Temple's inequality by Wick ordering in two dimensions

(a) A particle in two dimensions has H = −∇² + V with V = 2x⁴ + x²y²/4 + 4x² + 4y² (ħ²/2m = 1). E₀ is its lowest energy. Enclose E₀ from the mean and variance of H in a Gaussian.
(b) As in (a), with V = 2x⁴ + x²y²/2 + 4x² + 4y².

Bounds are rounded outwards (lower ones down, upper ones up), and energy variances are rounded up. Gaps and percentages come from the rounded numbers as printed.

(a) The ground state is unchanged by every reversal of coordinates that keeps V; let E₁ be the next such level. With V₀ = 4x² + 4y²,
  V − V₀ = 2x⁴ + x²y²/4
V₀'s first such excited state is the one that grows as x² times its Gaussian, at 2 + 2 + 4 + 4 = 12, so E₁ ≥ 12 = ρ. If E₁ ≥ ρ, then (H − E₀)(H − ρ) ≥ 0, so a state of mean energy η < ρ and variance σ² gives Temple's bounds η − σ²/(ρ − η) ≤ E₀ ≤ η.

If a Gaussian φ² gives x the variance α, the Wick powers :x²: = x² − α, :x³: = x³ − 3αx and :x⁴: = x⁴ − 6αx² + 3α² are orthogonal, with ⟨(:xⁿ:)²⟩ = n!αⁿ. Mixed powers are their products. In them, the constant term of Hφ/φ is η and the rest gives σ².

Take φ = e^(−3x²/2 − y²), with variances (1/6, 1/4). Then
  Hφ/φ = 2x⁴ + x²y²/4 − 5x² + 5
    = 2:x⁴: + (1/4):x²y²: − (47/16):x²: + (1/24):y²: + 139/32
  σ² = 2²(1/54) + (1/4)²(1/144) + (47/16)²(1/18) + (1/24)²(1/8) ≤ 0.555
with 86% of that from :x²:. So η = 139/32 and E₀ ≥ 139/32 − 0.555/(12 − 139/32) > 4.2712.

Take φ = e^(−5x²/4 − y²), with variances (1/5, 1/4). Then
  Hφ/φ = 2x⁴ + x²y²/4 − 9x²/4 + 9/2
    = 2:x⁴: + (1/4):x²y²: + (17/80):x²: + (1/20):y²: + 1721/400
  σ² = 2²(24/625) + (1/4)²(1/100) + (17/80)²(2/25) + (1/20)²(1/8) ≤ 0.159
with 97% of that from :x⁴:. So η = 1721/400 and E₀ ≥ 1721/400 − 0.159/(12 − 1721/400) > 4.2818.

So 4.2818 ≤ E₀ ≤ 4.3025, a gap of 0.48% of the zero-point energy. Numerically (uncertified) E₀ ≈ 4.29620. On the same scale the lower bounds 4.2712 and 4.2818 miss it by 0.58% and 0.34%, and the upper bounds 4.3438 and 4.3025 by 1.1% and 0.15%.

(b) With V₀ = 4x² + 4y²,
  V − V₀ = 2x⁴ + x²y²/2
V₀'s first such excited state is the one that grows as x² times its Gaussian, at 2 + 2 + 4 + 4 = 12, so E₁ ≥ 12 = ρ.

Take φ = e^(−3x²/2 − y²), with variances (1/6, 1/4). Then
  Hφ/φ = 2x⁴ + x²y²/2 − 5x² + 5
    = 2:x⁴: + (1/2):x²y²: − (23/8):x²: + (1/12):y²: + 209/48
  σ² = 2²(1/54) + (1/2)²(1/144) + (23/8)²(1/18) + (1/12)²(1/8) ≤ 0.536
with 86% of that from :x²:. So η = 209/48 and E₀ ≥ 209/48 − 0.536/(12 − 209/48) > 4.2840.

Take φ = e^(−5x²/4 − y²), with variances (1/5, 1/4). Then
  Hφ/φ = 2x⁴ + x²y²/2 − 9x²/4 + 9/2
    = 2:x⁴: + (1/2):x²y²: + (11/40):x²: + (1/10):y²: + 863/200
  σ² = 2²(24/625) + (1/2)²(1/100) + (11/40)²(2/25) + (1/10)²(1/8) ≤ 0.164
with 94% of that from :x⁴:. So η = 863/200 and E₀ ≥ 863/200 − 0.164/(12 − 863/200) > 4.2936.

So 4.2936 ≤ E₀ ≤ 4.3150, a gap of 0.50% of the zero-point energy. Numerically (uncertified) E₀ ≈ 4.30841. On the same scale the lower bounds 4.2840 and 4.2936 miss it by 0.57% and 0.34%, and the upper bounds 4.3542 and 4.3150 by 1.1% and 0.15%.